Moment bounds for a linear bridge between formally t₂g² and t₂g³ ions

The cluster has eight orbitals and nine electrons, with model parameters in eV:
- ions A and B: orbitals xz, yz and xy at ε = −8, with yz raised by 0.5; U = 6, J = 1
- ligand L: orbitals x and y at ε = −6; U = 3, J = 0.6
Each atom has Σ εᵢnᵢ + U Σ nᵢ↑nᵢ↓, plus Kanamori's (U − 5J/2)nᵢnⱼ − 2J Sᵢ·Sⱼ + J(c†ᵢ↑c†ᵢ↓cⱼ↓cⱼ↑ + h.c.) for each pair of its orbitals. The hopping −t Σσ (c†ᵢσ cⱼσ + h.c.) has t = 0.4 for A(xz)–L(x), A(yz)–L(y), B(xz)–L(x) and B(yz)–L(y).

E(S) is this finite model's lowest energy with total spin S, measured from −41 eV, the rounded minimum without hopping. Do high-degree operators on single atoms or bilinears between atoms give the better lower bound?

Bounds are rounded outwards (lower ones down, upper ones up). Gaps and percentages come from the printed numbers, and those marked ≤ are rounded up.

Writing n(s) for n electrons with spin s, the interacting atoms have these lowest energies at and near their fillings:
- A and B: 2(0) at −11; 2(1) at −13; 3(1/2) at −11.618; 3(3/2) at −14.5; 4(0) at −6.732; 4(1) at −8.5
- L: 1(1/2) at −6; 2(0) at −9.6; 2(1) at −10.8; 3(1/2) at −12; 4(0) at −12

Without hopping, a lowest state has 3(3/2) on A, 3(1/2) on L and 3(3/2) on B, at −14.5 − 12 − 14.5. With it, numerical eigenvectors give E(1/2) ≤ −0.23837, E(3/2) ≤ −0.27269, E(5/2) ≤ −0.30578 and E(7/2) ≤ −0.0441. For certified lower bounds we minimize ⟨H⟩ over symmetric moments that make ⟨X†Y⟩ positive semidefinite for X and Y in one list for the whole cluster, in a state annihilated by Σnᵢ − 9, by the total Sᶻ − S and S⁺, and by operators that lead to an impossible sector. The list always has 1, c, c† and the bilinears within each atom.

One route adds the bilinears between atoms, which gives the D, Q and G conditions. The other makes each interacting atom's density matrix positive, and adds the spin-½ parts of its cubic operators c†cc and quintic ones c†c†ccc, with adjoints, in which just one orbital, a hopping one, appears an odd number of times. For example, with A's orbitals numbered in order, the commutator of c₁↑ with that atom's energy is −8c₁↑ + 6n₁↓c₁↑ + 3n₂↑c₁↑ + 4n₂↓c₁↑ − S⁻₂c₁↓ + c†₁↓c₂↓c₂↑ + 3n₃↑c₁↑ + 4n₃↓c₁↑ − S⁻₃c₁↓ + c†₁↓c₃↓c₃↑. Spin dressing adds Sᶻc↑ + S⁻c↓, with an ion's spin and another atom's hopping electron.

constraints | moments for each S | seconds | E(1/2) ≥ | E(3/2) ≥ | E(5/2) ≥ | gap/|E(5/2)|
atomic density matrices | 213, 213, 213 | 0.4 | −1.960 | −1.798 | −1.388 | 354%
those + cubic | 509, 509, 509 | 1.8 | −0.467 | −0.459 | −0.3926 | 28%
those + cubic + quintic | 2689, 2689, 2689 | 58 | −0.433 | −0.424 | −0.3663 | 20%
DQG | 366, 366, 366 | 1.4 | −0.341 | −0.3566 | −0.30581 | ≤0.01%
DQG + atomic density matrices | 431, 431, 431 | 2.7 | −0.3333 | −0.3522 | −0.30581 | ≤0.01%
both routes | 2835, 2835, 2835 | 67 | −0.3207 | −0.3322 | −0.30580 | ≤0.01%
both + spin dressing | 3242, 3242, 3242 | 87 | −0.2829 | −0.3086 | −0.30580 | ≤0.01%

For the sextet, which hopping takes down to −0.306 eV, DQG ends within 0.03 meV, while the atomic route leaves 60.52 meV. The trial states put the quartet 33.09 meV above the sextet, but the best bracket on E(3/2) is 35.91 meV wide, so the table doesn't prove that order. These are some uncertified optimal moments for S = 5/2, each rounded on its own, where a hop is Σσ (c†c + h.c.).

mean of | first row | with cubic | DQG | last row | trial state, symmetrized
electrons in A(xz) | 1.000 | 0.990 | 1.004 | 1.004 | 1.004
electrons in A(yz) | 1.000 | 0.962 | 0.942 | 0.942 | 0.942
electrons in A(xy) | 1.000 | 1.000 | 1.000 | 1.000 | 1.000
electrons in L(x) | 1.500 | 1.625 | 1.992 | 1.992 | 1.992
electrons in L(y) | 1.500 | 1.472 | 1.116 | 1.116 | 1.116
spin squared on A | 3.719 | 3.616 | 3.632 | 3.632 | 3.632
hop A(xz)–L(x) | 0.906 | 0.393 | 0.115 | 0.115 | 0.115
hop A(yz)–L(y) | 0.906 | 0.519 | 0.601 | 0.601 | 0.601
spin product of A and B | 0.540 | 1.402 | 2.148 | 2.148 | 2.149

Scaling every hopping changes the comparison as follows.

S | factor | E(S) ≤ | with cubic | gap | DQG | gap
1/2 | 0.25 | −0.0154 | −0.0315 | 105% | −0.0237 | 54%
1/2 | 0.5 | −0.0612 | −0.1243 | 103% | −0.0924 | 51%
1/2 | 2 | −0.8782 | −1.561 | 78% | −1.130 | 29%
1/2 | 4 | −2.9721 | −4.433 | 49% | −3.401 | 14%
3/2 | 0.25 | −0.0179 | −0.0305 | 70% | −0.0248 | 39%
3/2 | 0.5 | −0.0709 | −0.1213 | 71% | −0.0969 | 37%
3/2 | 2 | −0.9741 | −1.529 | 57% | −1.167 | 20%
3/2 | 4 | −3.1386 | −4.344 | 38% | −3.433 | 9.4%
5/2 | 0.25 | −0.020458 | −0.0247 | 21% | −0.020460 | ≤0.01%
5/2 | 0.5 | −0.080594 | −0.1014 | 26% | −0.080597 | ≤0.01%
5/2 | 2 | −1.06089 | −1.295 | 22% | −1.06100 | ≤0.02%
5/2 | 4 | −3.23747 | −3.598 | 11% | −3.23817 | 0.022%